How a Zeeman field on O6 polarizes the rest of imidazol-2-one

Imidazol-2-one, C₃H₄N₂O, is the planar ring NH–C(O)–NH–CH–CH, numbered 1 to 5 in that order, with O6 on C2. The ring atoms lie on a circle in the yz plane, with z pointing from its centre to C2 and numbers increasing from +z towards +y, and outside bonds are radial. Its bonds, and their symmetric copies, are N1–C2 = 1.39, N3–C4 = 1.39, C4–C5 = 1.36, C2–O6 = 1.22, N–H = 1.01 and C–H = 1.09 Å. Ĥ is the Coulomb Hamiltonian of 8 π electrons (36 more are frozen) in 6 orbitals: π₁² π₂² π₃² π₄² of Hartree–Fock (RHF) in cc-pVDZ, and the 2 virtual π combinations closest to the STO-3G space. Its rounded integrals define a finite-basis problem, not the continuum one. Energies are in Eh, with totals counted from E(RHF) = −299.720 Eh. The Fock levels are π₁ −0.631 (26% on C2), π₂ −0.471 (52% on O6), π₃ −0.459 (45% each on N1 and N3), π₄ −0.296 (27% each on C4 and C5), π₅ 0.296 (45% each on C4 and C5) and π₆ 0.319 (59% on C2). Percentages are uncertified weights of orbitals on atoms and, below, of vectors in excitations i → a of the RHF determinant (only the largest are listed).

ψ is the lowest of 57 ¹A₁ states (in C₂v), with energy E₀. Let O_b be the π spin S_z on atom b, in Löwdin-orthogonalized projections of the valence STO-3G functions. Adding −εO_a to Ĥ, where a is O6, changes ⟨O_b⟩ by εR_b to first order. Bound R_b, first when b is N1. Bounds are rounded outwards. Widths are taken from the printed bounds; other table entries, intermediate steps and diagnostics use unrounded values.

As an exception, the self-response's ratio to the uncoupled one comes from the printed numbers. Its range is rounded outwards.

R_b = 2⟨f|K⁻¹|g⟩, where K = Ĥ − E₀, and f and g are O_aψ and O_bψ, both triplets. An untimed diagonalization, then verified, supplies ψ and the gap in K ⪰ Δ for each symmetry in which f has a part:
symmetry | states | lowest state | Δ | f consists of | ‖f‖ | ‖g‖ | ⟨f, g⟩
³A₁ | 49 | 70% π₄ → π₆ | 0.289 | 64% π₂ → π₆ and 21% π₄ → π₆ | 0.3243 | 0.1877 | −0.0134

For any x and y, with residuals r = f − Kx and s = g − Ky, J = ⟨f, y⟩ + ⟨x, s⟩ is off by ⟨r|K⁻¹|s⟩. As ‖2K⁻¹ − 1/Δ‖ ≤ 1/Δ, R_b lies in 2J + (⟨r, s⟩ ± ‖r‖‖s‖)/Δ (Barnsley–Robinson). With x = y = 0 this is (−0.01344 ± 0.3243×0.1877)/0.289 ≈ [−0.26, 0.17]. Taking x = f/ω, with f's mean excitation energy ω = 0.331, and y likewise, gives −0.1209 + (−0.0003930 ± 0.06386×0.05398)/0.289 ≈ [−0.135, −0.110]. Later rows make J stationary in larger spaces: the span of O_cψ over all atoms c, or excitations of the determinant. Widths are relative to the uncertified R_b = −0.126.
x and y | dimension | ms | 2J | centre shift | ± | R_b | relative width | R_a
x = y = 0 | 0 | 1 | 0 | −0.047 | 0.211 | [−0.26, 0.17] | 341% | [0.00, 0.73]
x ∝ f, y ∝ g | 1 | 1 | −0.1209 | −0.0014 | 0.0119 | [−0.135, −0.110] | 20% | [0.634, 0.663]
span of all O_cψ | 3 | 2 | −0.1222 | −0.0041 | 0.0058 | [−0.133, −0.120] | 10% | [0.6504, 0.6598]
singles | 4 | 1 | −0.109 | −0.029 | 0.072 | [−0.22, −0.06] | 127% | [0.57, 0.85]
up to doubles | 19 | 2 | −0.112 | −0.026 | 0.064 | [−0.21, −0.07] | 111% | [0.58, 0.84]
up to triples | 43 | 2 | −0.126296 | −0.000041 | 0.000272 | [−0.12661, −0.12606] | 0.44% | [0.6541, 0.6553]

The 3 vectors made from the correlated ψ give an interval 11 times narrower than the 19 excitations of the determinant.

For all atoms, beside the uncertified sum over uncoupled RHF orbitals:
b | bonds from O6 | ⟨f, g⟩ | uncoupled | x ∝ f, y ∝ g | span of all O_cψ | up to triples | first of all the trial spaces to fix the sign
O6 | 0 | 0.1051 | 0.218 | [0.634, 0.663] | [0.6504, 0.6598] | [0.6541, 0.6553] | x ∝ f, y ∝ g
C2 | 1 | −0.0785 | −0.137 | [−0.421, −0.386] | [−0.412, −0.395] | [−0.4040, −0.4029] | x ∝ f, y ∝ g
N1, N3 | 2 | −0.0134 | −0.037 | [−0.135, −0.110] | [−0.133, −0.120] | [−0.12661, −0.12606] | x ∝ f, y ∝ g
C4, C5 | 3 | 0.0001 | −0.004 | [−0.0027, 0.0041] | [−0.0013, 0.0026] | [0.00042, 0.00094] | up to triples

Alternation of the sign with the number of bonds provably fails at N1 and C4. The uncoupled estimate has the wrong sign at C4. By the best bounds on R_a, the self-response is 3.00 to 3.01 times the uncoupled one.